An SU(N) antiferromagnet on a graph of nine sites and ten bonds

Each site has one of N colours A, B, …, and Pᵢⱼ swaps two sites. Enclose the lowest eigenvalue E₀ of
  (a) H = 4P₁₂ + 4P₂₃ + 2P₂₄ + P₃₅ + 4P₄₅ + 2P₄₆ + 4P₄₇ + 2P₅₈ + 4P₇₈ + P₈₉, with N = 4
  (b) H = 4P₁₂ + 2P₂₃ + 4P₂₄ + P₃₅ + 2P₄₅ + 2P₄₆ + 2P₄₇ + 4P₅₈ + P₇₈ + 4P₈₉, with N = 3
  (c) H = P₁₂ + 4P₂₃ + 4P₂₄ + 4P₃₅ + 4P₄₅ + P₄₆ + P₄₇ + 4P₅₈ + P₇₈ + 4P₈₉, with N = 4
  (d) H = P₁₂ + 3P₂₃ + P₂₄ + P₃₅ + P₄₅ + P₄₆ + P₄₇ + P₅₈ + 3P₇₈ + 3P₈₉, with N = 3

Bounds are rounded outwards (lower ones down, upper ones up). Percentages come from the rounded numbers as printed.

(a) Each swap is ±1, so E₀ ≥ −28. A group of sites is classified by Young diagrams of at most N rows, written by their row lengths. The sum of the swaps of a new site with the group equals the content of the new box, its column minus its row (Jucys and Murphy). Too few colours forbid the lowest contents. The swaps of two new sites with a group add up to their two contents minus their own swap, which must be 1 if their boxes share a row and −1 if they share a column. Split H into the left sides of
  2(P₄₅ + P₄₇ + P₅₈ + P₇₈) ≥ −8: adding 4 and 8 to {5, 7} gives at least −2 − 3 + 1 from (1, 1), −1 + 0 − 1 from (2)
  2(P₂₄ + P₄₅ + P₄₆ + P₄₇) ≥ −6: site 4's box has content at least 1 − N = −3
  4P₁₂ + 4P₂₃ + P₃₅ + 2P₇₈ + P₈₉ ≥ −12
The shared terms add up: 2 + 2 = 4 for P₇₈, P₄₅, P₄₇. So E₀ ≥ −26.

For an upper bound, take the antisymmetric states of colours ABC on sites 1, 2 and 3; ABCD on sites 4, 5, 7 and 8; A on site 6; D on site 9. A swap is −1 within a group, and between groups its mean is the chance that the two colours agree. So ⟨H⟩ = 4·(−1) + 4·(−1) + 2·(1/4) + 1/4 + 4·(−1) + 2·(1/4) + 4·(−1) + 2·(−1) + 4·(−1) + 1/4 = −41/2 = −20.5.

Hence −26 ≤ E₀ ≤ −20.5, a gap of 20% of the trial energy's depth below the spectrum's mean (at 7).

(b) Each swap is ±1, so E₀ ≥ −26. Split H into the left sides of
  2(P₁₂ + P₂₃ + P₂₄) ≥ −4: site 2's box has content at least −2
  P₂₄ + P₄₆ + P₄₇ ≥ −2: site 4's box has content at least −2
  P₂₄ + P₄₅ + P₄₆ + P₄₇ ≥ −2: site 4's box has content at least −2
  P₃₅ + P₄₅ + P₅₈ ≥ −2: site 5's box has content at least −2
  P₅₈ + P₇₈ + P₈₉ ≥ −2: site 8's box has content at least −2
  2P₁₂ + 2P₅₈ + 3P₈₉ ≥ −7
Here 2 + 2 = 4 for P₁₂; 2 + 1 + 1 = 4 for P₅₈, P₂₄; 3 + 1 = 4 for P₈₉; 1 + 1 = 2 for P₄₆, P₄₇, P₄₅. So E₀ ≥ −19.

For an upper bound, take the antisymmetric states of colours ABC on sites 1, 2 and 3; ABC on sites 4, 6 and 7; ABC on sites 5, 8 and 9. So ⟨H⟩ = 4·(−1) + 2·(−1) + 4·(1/3) + 1/3 + 2·(1/3) + 2·(−1) + 2·(−1) + 4·(−1) + 1/3 + 4·(−1) = −46/3 ≤ −15.3333.

Hence −19 ≤ E₀ ≤ −15.3333, a gap of 15% of the trial energy's depth below the spectrum's mean (at 26/3).

(c) Each swap is ±1, so E₀ ≥ −28. Split H into the left sides of
  3(P₂₃ + P₂₄ + P₃₅ + P₄₅) ≥ −12: adding 2 and 5 to {3, 4} gives at least −2 − 3 + 1 from (1, 1), −1 + 0 − 1 from (2)
  P₂₄ + P₄₅ + P₄₆ + P₄₇ ≥ −3: site 4's box has content at least −3
  P₁₂ + P₂₃ + P₃₅ + 4P₅₈ + P₇₈ + 4P₈₉ ≥ −12
Here 1 + 3 = 4 for P₂₃, P₃₅; 3 + 1 = 4 for P₂₄, P₄₅. So E₀ ≥ −27.

For an upper bound, take the antisymmetric states of colours AD on sites 1 and 6; ABCD on sites 2, 3, 4 and 5; BCD on sites 7, 8 and 9. So ⟨H⟩ = 1/4 + 4·(−1) + 4·(−1) + 4·(−1) + 4·(−1) + 1/4 + 1/4 + 4·(1/4) − 1 + 4·(−1) = −77/4 = −19.25.

Hence −27 ≤ E₀ ≤ −19.25, a gap of 30% of the trial energy's depth below the spectrum's mean (at 7).

(d) Each swap is ±1, so E₀ ≥ −16. Split H into the left sides of
  P₁₂ + P₂₃ + P₂₄ ≥ −2: site 2's box has content at least −2
  P₄₅ + P₄₆ + P₄₇ ≥ −2: site 4's box has content at least −2
  P₅₈ + P₇₈ + P₈₉ ≥ −2: site 8's box has content at least −2
  2P₂₃ + P₃₅ + 2P₇₈ + 2P₈₉ ≥ −7
Here 2 + 1 = 3 for P₂₃, P₇₈, P₈₉. So E₀ ≥ −13.

For an upper bound, take the antisymmetric states of colours ABC on sites 1, 2 and 3; ABC on sites 4, 5 and 6; ABC on sites 7, 8 and 9. So ⟨H⟩ = −1 + 3·(−1) + 1/3 + 1/3 − 1 − 1 + 1/3 + 1/3 + 3·(−1) + 3·(−1) = −32/3 ≤ −10.6666.

Hence −13 ≤ E₀ ≤ −10.6666, a gap of 15% of the trial energy's depth below the spectrum's mean (at 16/3).